The saturation field of a spin-(1, ½) Heisenberg strip with two sites, one hexagon and two heptagons per cell

Each cell n ∈ ℤ has spins aₙ and bₙ of lengths 1 and ½ (ħ = 1), and

H = H₀ − h Sᶻ_total, with H₀ = Σₙ [aₙ·bₙ₊₁ + bₙ·aₙ₊₂ + aₙ·aₙ₊₂].

Bracket h_sat, the least h at which the polarized state is a ground state.

Upper bounds are rounded up, after adding a tiny safety margin.

The polarized state has ⟨H₀⟩ = 2 × 1/2 + 1 = 2 per cell. A magnon (one spin lowered by a step) of momentum k costs an eigenvalue of h + T, where the Hermitian matrix T has

T_aa = −3 + 2 cos 2k, T_bb = −2, T_ab = 0.5√2 (e^(ik) + e^(−2ik)).

With u = cos k, det(h + T) = h² + 4u²h − 7h − 4u³ − 8u² + 3u + 9. This is h(h − 3) at k = 0 and (h − 2)(h − 1) at k = π. Over all k, the largest root in h occurs at k ≈ 0.534π. Below it a magnon lowers the energy, so h_sat ≥ h₁ ≈ 5.347377.

For each spin let ν = s − Sᶻ and β = S⁺/√(2s). Then, summing the quadratic form over sites, H = const + β†(h + T)β + V, with

V = Σₙ [ν(aₙ)ν(bₙ₊₁) + ν(bₙ)ν(aₙ₊₂) + ν(aₙ)ν(aₙ₊₂) + (h − 3) ν(aₙ)(ν(aₙ) − 1)/2].

Every part is nonnegative at h₁, so h_sat = h₁ exactly.

For comparison, H is the sum of the translates of

K = a₁·b₂ + b₁·a₃ + a₁·a₃ − h[(1/3) (aᶻ₁ + aᶻ₂ + aᶻ₃) + (1/2) (bᶻ₁ + bᶻ₂)],

whose polarized state lies below all its states with 1, 2, 3 and 4 magnons beyond h ≈ 8.00000, 6.468, 4.735 and 3.653 respectively (no larger number needs more than the highest of these), so h_sat ≤ 8.00001. Adding to K the best terms that cancel between translates gives 5.34738.

With coupling g on aₙ·aₙ₊₂, the cluster a₁…b₃ confirms each h₁ as h_sat to 0.00001:

g | h₁ | reached at
−1 | 3 | k = 0
0.25 | 3.3166 | k ≈ 0.632π
0.5 | 3.8108 | k ≈ 0.591π
1.5 | 7.2058 | k ≈ 0.515π
2 | 9.1454 | k ≈ 0.508π
3 | 13.0917 | k ≈ 0.504π